Two coupled potential curves

(a) A particle on the line with two internal states has H = −d²/dx² + [[V₁, C], [C, V₂]] (ħ²/2m = 1), with V₁ = x² + x, V₂ = x² − x + 4 and C = x/2. Enclose its lowest energy E₀.
(b) As in (a), with V₁ = x² + 2x.

Bounds are rounded outwards (lower ones down, upper ones up). Gaps and percentages come from the rounded numbers as printed.

(a) Each channel obeys −d²/dx² ≥ W′ − W² with a W of its own. So with Uᵢ = Vᵢ + Wᵢ′ − Wᵢ², H ≥ E if U₁ > E and (U₁ − E)(U₂ − E) ≥ C² everywhere.

Take W₁ = W₂ = 7x/8 + 3/8, and E = 9/16. Then
  U₁ − E = 15x²/64 + 11x/32 + 11/64 = (11/64)(x + 1)² + x²/16
  U₂ − E = 15x²/64 − 53x/32 + 267/64
  (U₁ − E)(U₂ − E) − C² = 225x⁴/4096 − 315x³/1024 + 407x²/2048 + 1177x/1024 + 2937/4096 = (225/4096)(x² − 14x/5 − 3)² + (25/256)(x + 29/25)² + 73/800
so E₀ ≥ 9/16 = 0.5625.

Upper bound. Put exp(−a(x − bᵢ)²/2) in channel i, with overlap exp(−a(b₁ − b₂)²/4). For a = 1, b₁ = −1/2 and b₂ = −1, the channels' energies are 1/2 + 1/2 − 1/4 = 3/4 and 1/2 + 1/2 + 6 = 7, and their coupling is −3e^(−1/16)/8. So E₀ ≤ 31/8 − √((25/8)² + 9e^(−1/8)/64) < 0.7303.

So 0.5625 ≤ E₀ ≤ 0.7303, a gap of 17% of the height above the lower adiabatic curve's minimum (0.987). Numerically (uncertified) E₀ ≈ 0.72422. On the same scale the lower bound misses it by 16%, and the upper by 0.62%.

(b) Take W₁ = W₂ = 3x/4 + 3/4, and E = −1/3. Then
  U₁ − E = 7x²/16 + 7x/8 + 25/48 = (7/16)(x + 1)² + 1/12
  U₂ − E = 7x²/16 − 17x/8 + 217/48
  (U₁ − E)(U₂ − E) − C² = 49x⁴/256 − 35x³/64 + 37x²/384 + 547x/192 + 5425/2304 = (x + 1)²[(49/256)(x − 17/7)² + 55/96] + (1/16)(x + 3)² + 13/144
so E₀ ≥ −1/3 > −0.334.

For a = 1, b₁ = −1 and b₂ = −1, the channels' energies are 1/2 + 1/2 − 1 = 0 and 1/2 + 1/2 + 6 = 7, and their coupling is −1/2. So E₀ ≤ 7/2 − √((7/2)² + 1/4) = 7/2 − 5√2/2 < −0.035.

So −0.334 ≤ E₀ ≤ −0.035, a gap of 30% of the height above the lower adiabatic curve's minimum (0.995). Numerically (uncertified) E₀ ≈ −0.0415. On the same scale the lower bound misses it by 29%, and the upper by 0.65%.